The spinless Salpeter equation for a particle of mass 1 in the Deutsch potential

In the continuum in three dimensions (ħ = c = 1), H = √(p² + 1) + V(r), with V = −1.5(1 − e^(−0.2r))/r. Bound the lowest level E for ℓ = 0, 1 and 2. Gaps are relative to the binding energy below 1.

Bounds are rounded outwards (lower ones down, upper ones up). Gaps and other percentages come from the printed numbers.

Two local substitutes for the root give lower bounds. One is Herbst's inequality, which in the sector ℓ is |p| ≥ C/r with C = 2Γ(ℓ/2 + 1)²/Γ(ℓ/2 + ½)². It's applied after √(p² + 1) ≥ s|p| + √(1 − s²) for any s in [0, 1]. The other uses that the square root is operator monotone: for any φ(r), 1 + p² ≥ M = 1 + φ′ + (2ℓ + 2)φ/r − φ², so H ≥ V + √M if M ≥ 0. From above, the root lies below each tangent (1 + p² + μ²)/(2μ), which gives a Schrödinger operator, and Ritz's method can take it exactly in momentum space. All bounds are proved in interval arithmetic. Brackets show the gap to the best bound on the other side.

For ℓ = 0, where the binding energy is about 0.158 (uncertified):
- With C = 2/π and s = 0.24, V + 0.24C/r ≥ −0.1753, with its minimum at r ≈ 2.7, and the mass adds about 0.9708, so E ≥ 0.795 (30%).
- φ = 0.542r/(5 + r) gives M = 1 + 1.626/(5 + r) − 0.542r/(5 + r)² − 0.293764r²/(5 + r)² and E ≥ 0.8402 (1.2%), tightest at r ≈ 3.6 and ∞.
- φ = 0.46r/(5 + r) + 0.01237r e^(−0.05r) gives M = 1 + 0.03711e^(−0.05r) − 0.0006185r e^(−0.05r) − 0.0001530169r²e^(−0.1r) + 1.38/(5 + r) − 0.0113804r²e^(−0.05r)/(5 + r) − 0.46r/(5 + r)² − 0.2116r²/(5 + r)² and E ≥ 0.84180 (0.19%), tightest at r ≈ 3.7 and 16.
- The best φ solves a Klein–Gordon problem: a validated node count shows 1 + p² ≥ max(0.842074 − V, 0)², so E ≥ 0.842074 (0.018%).
- The nonrelativistic tangent μ = 1 adds 1 to the level of p²/2 + V, at most −0.1566313, so E ≤ 0.843369 (0.82%).
- The tangent μ = 1.037 adds about 1.0006601 to the level of p²/2.074 + V, at most −0.1579597, so E ≤ 0.842701 (0.40%).
- The radial function e^(−0.28r) has ⟨V⟩ = −693/3610 ≈ −0.1919668 and ⟨p²⟩ = 0.0784, so Jensen's inequality would put its kinetic term below 1.0384604. Its momentum density, ∝ p²/(p² + 0.0784)⁴, gives about 1.0369463, so E ≤ 0.844980 (1.8%).
- Polynomials of 4, 6 and 8 terms times e^(−0.6r) give E ≤ 0.84210240, 0.84210207 and 0.84210207 (2.9 s).
So 0.842074 ≤ E ≤ 0.84210207, a gap of 0.018%. The last Ritz step gained under 0.1% of that.

For ℓ = 1, where the binding energy is about 0.112 (uncertified):
- With C = π/2 and s = 0.29, V + 0.29C/r ≥ −0.0992, with its minimum at r ≈ 5.5, and the mass adds about 0.9570, so E ≥ 0.857 (28%).
- φ = 0.465r/(5 + r) gives M = 1 + 2.325/(5 + r) − 0.465r/(5 + r)² − 0.216225r²/(5 + r)² and E ≥ 0.8851 (2.4%), tightest at r ≈ 5.0 and ∞.
- φ = 0.38r/(5 + r) + 0.0127r e^(−0.05r) gives M = 1 + 0.0635e^(−0.05r) − 0.000635r e^(−0.05r) − 0.00016129r²e^(−0.1r) + 1.9/(5 + r) − 0.009652r²e^(−0.05r)/(5 + r) − 0.38r/(5 + r)² − 0.1444r²/(5 + r)² and E ≥ 0.88763 (0.17%), tightest at r ≈ 5.9 and 16.
- The best φ gives E ≥ 0.887805 (0.014%).
- The nonrelativistic tangent μ = 1 adds 1 to the level of p²/2 + V, at most −0.1107850, so E ≤ 0.889215 (1.3%).
- The tangent μ = 1.043 adds about 1.0008864 to the level of p²/2.086 + V, at most −0.1125575, so E ≤ 0.888329 (0.47%).
- The radial function r e^(−0.3r) has ⟨V⟩ = −315/2048 ≈ −0.1538086 and ⟨p²⟩ = 0.09, so Jensen's inequality would put its kinetic term below 1.0440307. Its momentum density, ∝ p⁴/(p² + 0.09)⁶, gives about 1.0430652, so E ≤ 0.889257 (1.3%).
- Polynomials of 4, 6 and 8 terms times r e^(−0.5r) give E ≤ 0.88782085, 0.88782079 and 0.88782079 (3.0 s).
So 0.887805 ≤ E ≤ 0.88782079, a gap of 0.014%. The last Ritz step gained under 0.1% of that.

For ℓ = 2, where the binding energy is about 0.0806 (uncertified):
- With C = 8/π and s = 0.3, V + 0.3C/r ≥ −0.05436, with its minimum at r ≈ 8.5, and the mass adds about 0.95394, so E ≥ 0.8995 (25%).
- φ = 0.344r/√(25 + r²) gives M = 1 + 2.408/√(25 + r²) − 0.118336r²/(25 + r²) − 0.344r²/(25 + r²)^(3/2) and E ≥ 0.9167 (3.4%), tightest at r ≈ 12.
- φ = 0.12r/√(25 + r²) + 0.276r/(5 + r) gives M = 1 + 0.84/√(25 + r²) + 1.932/(5 + r) − 0.0144r²/(25 + r²) − 0.06624r²/((5 + r)√(25 + r²)) − 0.276r/(5 + r)² − 0.076176r²/(5 + r)² − 0.12r²/(25 + r²)^(3/2) and E ≥ 0.9182 (1.5%), tightest at r ≈ 10 and ∞.
- The best φ gives E ≥ 0.9194232 (0.010%).
- The nonrelativistic tangent μ = 1 adds 1 to the level of p²/2 + V, at most −0.07928799, so E ≤ 0.9207121 (1.6%).
- The tangent μ = 1.043 adds about 1.00088639 to the level of p²/2.086 + V, at most −0.08106165, so E ≤ 0.9198248 (0.50%).
- The radial function r² e^(−0.3r) has ⟨V⟩ = −10101/81920 ≈ −0.12330322 and ⟨p²⟩ = 0.09, so Jensen's inequality would put its kinetic term below 1.04403066. Its momentum density, ∝ p⁶/(p² + 0.09)⁸, gives about 1.04339638, so E ≤ 0.9200932 (0.83%).
- Polynomials of 4, 6 and 8 terms times r² e^(−0.5r) give E ≤ 0.919443139, 0.919431308 and 0.919431290 (3.1 s).
So 0.9194232 ≤ E ≤ 0.919431290, a gap of 0.010%. The last Ritz step gained 0.22% of that.

The step from ℓ = 0 to ℓ = 1 is therefore between 0.045702 and 0.045747.